The spectral gap from a supersymmetric partner

(a) On the line let W = x³/2 + x/2 − 3/2 and H₋ = −d²/dx² + W² − W′. Its gap Δ is the slowest relaxation rate of the diffusion dX = −2W(X)dt + √2·dB. Bound Δ.
(b) As in (a), with W = x³/2 + x/2 − 2.
(c) As in (a), with W = x³/2 + x/2 − 3.

Bounds are rounded outwards (lower ones down, upper ones up). Percentages come from the rounded numbers as printed.

(a) With Q = d/dx + W, H₋ = Q†Q annihilates the normalizable exp(−∫W). QQ† has the same spectrum without that zero, so Δ is the lowest level of H = QQ† = −d²/dx² + V, with V = W² + W′. Here V = x⁶/4 + x⁴/2 − 3x³/2 + 7x²/4 − 3x/2 + 11/4.

As H = H₋ + 2W′ and
  2W′ − 1 = 3x² ≥ 0
the Bakry–Émery bound is Δ ≥ 1.

For real w(x), integrating ‖ψ′ + wψ‖² by parts gives H = A†A + U, with A = d/dx + w and U = V + w′ − w². As A†A ≥ 0, Δ ≥ inf U, and a number lies under U if the difference can be written with no negative term.

With w = ax², U = x⁶/4 + (1/2 − a²)x⁴ − 3x³/2 + 7x²/4 + (2a − 3/2)x + 11/4, and inf U is largest near a = 0.749. For w = x²/2,
  w′ = x and w² = x⁴/4
  U = x⁶/4 + x⁴/4 − 3x³/2 + 7x²/4 − x/2 + 11/4
  U − 8/3 = x⁶/4 + x⁴/4 − 3x³/2 + 7x²/4 − x/2 + 1/12 = (3/4)(x − 1/3)² + x²(x − 1)²[(1/4)(x + 1)² + 3/4] ≥ 0
so Δ ≥ 8/3 > 2.666.

With w = bx + a, U = x⁶/4 + x⁴/2 − 3x³/2 + (7/4 − b²)x² − (2ab + 3/2)x − a² + b + 11/4, and inf U is largest near a = −0.796 and b = 1.28. For w = 6x/5 − 4/5,
  w′ = 6/5 and w² = 36x²/25 − 48x/25 + 16/25
  U = x⁶/4 + x⁴/2 − 3x³/2 + 31x²/100 + 21x/50 + 331/100
  U − 16/5 = (x − 1)²[(x + 1/4)²[(1/4)(x + 3/4)² + 331/544] + (81/272)(x + 37/216)²] + (1/225)(x + 7/2)² ≥ 0
so Δ ≥ 16/5 = 3.2.

No orthogonality is needed for an upper bound on the partner. Take ψ = φ = e^(−(x − 1/2)²), so that ψ′/φ = 1 − 2x. Averaging over the normalized φ², x is Gaussian with mean 1/2 and variance 1/4, so ⟨x⟩ = 1/2, ⟨x²⟩ = 1/2, ⟨x³⟩ = 1/2, ⟨x⁴⟩ = 5/8 and ⟨x⁶⟩ = 19/16. Then
  kinetic = ⟨4x² − 4x + 1⟩ = 2 − 2 + 1 = 1
  potential = ⟨x⁶/4 + x⁴/2 − 3x³/2 + 7x²/4 − 3x/2 + 11/4⟩ = 19/64 + 5/16 − 3/4 + 7/8 − 3/4 + 11/4 = 175/64
and Δ ≤ 1 + 175/64 = 239/64 < 3.735.

So 3.200 ≤ Δ ≤ 3.735, a gap of 15% of Δ itself. Numerically (uncertified) Δ ≈ 3.6773. On the same scale the lower bounds 1.000, 2.666 and 3.200 miss it by 73%, 28% and 13%, and the upper by 1.6%.

(b) Here V = x⁶/4 + x⁴/2 − 2x³ + 7x²/4 − 2x + 9/2.

As H = H₋ + 2W′ and
  2W′ − 1 = 3x² ≥ 0
the Bakry–Émery bound is Δ ≥ 1.

With w = ax³, U = (1/4 − a²)x⁶ + x⁴/2 − 2x³ + (3a + 7/4)x² − 2x + 9/2, and inf U is largest near a = 0.500. For w = x³/2,
  w′ = 3x²/2 and w² = x⁶/4
  U = x⁴/2 − 2x³ + 13x²/4 − 2x + 9/2
  U − 131/32 = x⁴/2 − 2x³ + 13x²/4 − 2x + 13/32 = (x − 1/2)²[(1/2)(x − 3/2)² + 1/2] ≥ 0
so Δ ≥ 131/32 > 4.09.

With w = kx³ + bx + a, U = (1/4 − k²)x⁶ + (1/2 − 2bk)x⁴ − (2ak + 2)x³ + (−b² + 3k + 7/4)x² − (2ab + 2)x − a² + b + 9/2, and inf U is largest near a = −0.831, b = 0.854 and k = 0.335. For w = x³/3 + 9x/10 − 13/15,
  w′ = x² + 9/10 and w² = x⁶/9 + 3x⁴/5 − 26x³/45 + 81x²/100 − 39x/25 + 169/225
  U = 5x⁶/36 − x⁴/10 − 64x³/45 + 97x²/50 − 11x/25 + 1046/225
  U − 5731/1250 = (x − 7/5)²[(5/36)x²(x + 7/5)² + (4/9)(x − 1/5)² + 47/3150] + 17x²/3500 ≥ 0
so Δ ≥ 5731/1250 > 4.58.

Take ψ = φ = e^(−(x − 3/4)²), so that ψ′/φ = 3/2 − 2x. Averaging over the normalized φ², x is Gaussian with mean 3/4 and variance 1/4, so ⟨x⟩ = 3/4, ⟨x²⟩ = 13/16, ⟨x³⟩ = 63/64, ⟨x⁴⟩ = 345/256 and ⟨x⁶⟩ = 13029/4096. Then
  kinetic = ⟨4x² − 6x + 9/4⟩ = 13/4 − 9/2 + 9/4 = 1
  potential = ⟨x⁶/4 + x⁴/2 − 2x³ + 7x²/4 − 2x + 9/2⟩ = 13029/16384 + 345/512 − 63/32 + 91/64 − 3/2 + 9/2 = 64261/16384
and Δ ≤ 1 + 64261/16384 = 80645/16384 < 4.93.

So 4.58 ≤ Δ ≤ 4.93, a gap of 7.3% of Δ itself. Numerically (uncertified) Δ ≈ 4.804. On the same scale the lower bounds 1.00, 4.09 and 4.58 miss it by 79%, 15% and 4.7%, and the upper by 2.6%.

(c) Here V = x⁶/4 + x⁴/2 − 3x³ + 7x²/4 − 3x + 19/2.

As H = H₋ + 2W′ and
  2W′ − 1 = 3x² ≥ 0
the Bakry–Émery bound is Δ ≥ 1.

With w = ax³, U = (1/4 − a²)x⁶ + x⁴/2 − 3x³ + (3a + 7/4)x² − 3x + 19/2, and inf U is largest near a = 0.269. For w = x³/6,
  w′ = x²/2 and w² = x⁶/36
  U = 2x⁶/9 + x⁴/2 − 3x³ + 9x²/4 − 3x + 19/2
  U − 39/8 = 2x⁶/9 + x⁴/2 − 3x³ + 9x²/4 − 3x + 37/8 = (x − 3/2)²[(2/9)x²(x + 3/2)² + (3/2)(x + 1/2)² + 51/32] + (9/32)(x − 5/6)² ≥ 0
so Δ ≥ 39/8 > 4.87.

With w = bx³ + a, U = (1/4 − b²)x⁶ + x⁴/2 − (2ab + 3)x³ + (3b + 7/4)x² − 3x + 19/2 − a², and inf U is largest near a = −1.06 and b = 0.500. For w = x³/2 − 9/8,
  w′ = 3x²/2 and w² = x⁶/4 − 9x³/8 + 81/64
  U = x⁴/2 − 15x³/8 + 13x²/4 − 3x + 527/64
  U − 71/10 = x⁴/2 − 15x³/8 + 13x²/4 − 3x + 363/320 = (x − 1)²[(1/2)(x − 7/8)² + 77/384] + (5/12)(x − 23/20)² ≥ 0
so Δ ≥ 71/10 = 7.1.

Take ψ = φ = e^(−3(x − 5/4)²/2), so that ψ′/φ = 15/4 − 3x. Averaging over the normalized φ², x is Gaussian with mean 5/4 and variance 1/6, so ⟨x⟩ = 5/4, ⟨x²⟩ = 83/48, ⟨x³⟩ = 165/64, ⟨x⁴⟩ = 3139/768 and ⟨x⁶⟩ = 440185/36864. Then
  kinetic = ⟨9x² − 45x/2 + 225/16⟩ = 249/16 − 225/8 + 225/16 = 3/2
  potential = ⟨x⁶/4 + x⁴/2 − 3x³ + 7x²/4 − 3x + 19/2⟩ = 440185/147456 + 3139/1536 − 495/64 + 581/192 − 15/4 + 19/2 = 895129/147456
and Δ ≤ 3/2 + 895129/147456 < 7.58.

So 7.10 ≤ Δ ≤ 7.58, a gap of 6.5% of Δ itself. Numerically (uncertified) Δ ≈ 7.356. On the same scale the lower bounds 1.00, 4.87 and 7.10 miss it by 86%, 34% and 3.5%, and the upper by 3.0%.